An entropy bound for a polygonal well

(a) A particle in the plane has H = −∇² + N² (ħ²/2m = 1), where N = max[|y − 2x|, |x − 2y|]. Enclose its lowest energy E₀.
(b) As in (a), with N = max[|y − 3x|, |x − 2y|].
(c) As in (a), with N = max[|y − 6x|, |x − 2y|].

Bounds are rounded outwards (lower ones down, upper ones up). Percentage gaps come from the rounded numbers as printed.

(a) Cut the polygon N ≤ 1 into triangles from the origin, which come in opposite pairs. Half of the polygon's sides are
  y − 2x = 1 from (−1/3, 1/3) to (−1, −1): area 1/3, |∇N|² = 5
  x − 2y = 1 from (−1, −1) to (1/3, −1/3): area 1/3, |∇N|² = 5
So its area is A = 2(1/3 + 1/3) = 4/3, and |∇N|² has the mean μ = 2(5/3 + 5/3)/(4/3) = 5.

The logarithmic Sobolev inequality and Gibbs's principle give βE₀ ≥ 2 + ln(πβ/Z) for every β > 0, where Z = ∫exp(−βN²) = A/β. The best β makes the right side 2. The logarithmic Sobolev bound is E₀ ≥ 2√(π/A) = 2√(3π/4) = √3·√π > 3.06.

A maximum exceeds an average, so N² ≥ (1/2)(y − 2x)² + (1/2)(x − 2y)² = 5x²/2 − 4xy + 5y²/2. With that oscillator's matrix M, E₀ ≥ √(tr M + 2√det M) = √(5 + 2√(9/4)) = 2√2 > 2.82, which is worse.

The state exp(−aN²/2) has the energy μa + 1/a. The best width of the trial state gives E₀ ≤ 2√μ = 2√5 < 4.48.

So 3.06 ≤ E₀ ≤ 4.48, a gap of 32% of the upper bound. A grid gives about 3.49 (uncertified).

(b) Half of the polygon's sides are
  y − 3x = 1 from (−1/5, 2/5) to (−3/5, −4/5): area 1/5, |∇N|² = 10
  x − 2y = 1 from (−3/5, −4/5) to (1/5, −2/5): area 1/5, |∇N|² = 5
So its area is A = 2(1/5 + 1/5) = 4/5, and |∇N|² has the mean μ = 2(2 + 1)/(4/5) = 15/2.

The logarithmic Sobolev bound is E₀ ≥ 2√(π/A) = 2√(5π/4) = √5·√π > 3.96.

A maximum exceeds an average, so N² ≥ (2/3)(y − 3x)² + (1/3)(x − 2y)² = 19x²/3 − 16xy/3 + 2y². With that oscillator's matrix M, E₀ ≥ √(tr M + 2√det M) = √(25/3 + 2√(50/9)) = √(25/3 + 10√2/3) > 3.61, which is worse.

The best width of the trial state gives E₀ ≤ 2√μ = 2√(15/2) = √30 < 5.48.

So 3.96 ≤ E₀ ≤ 5.48, a gap of 28% of the upper bound. A grid gives about 4.44 (uncertified).

(c) Half of the polygon's sides are
  y − 6x = 1 from (−1/11, 5/11) to (−3/11, −7/11): area 1/11, |∇N|² = 37
  x − 2y = 1 from (−3/11, −7/11) to (1/11, −5/11): area 1/11, |∇N|² = 5
So its area is A = 2(1/11 + 1/11) = 4/11, and |∇N|² has the mean μ = 2(37/11 + 5/11)/(4/11) = 21.

The logarithmic Sobolev bound is E₀ ≥ 2√(π/A) = 2√(11π/4) = √11·√π > 5.87.

A maximum exceeds an average, so N² ≥ (7/8)(y − 6x)² + (1/8)(x − 2y)² = 253x²/8 − 11xy + 11y²/8. With that oscillator's matrix M, E₀ ≥ √(tr M + 2√det M) = √(33 + 2√(847/64)) = √(33 + 11√7/4) > 6.34, which is better.

The best width of the trial state gives E₀ ≤ 2√μ = 2√21 < 9.17.

So 6.34 ≤ E₀ ≤ 9.17, a gap of 31% of the upper bound. A grid gives about 7.33 (uncertified).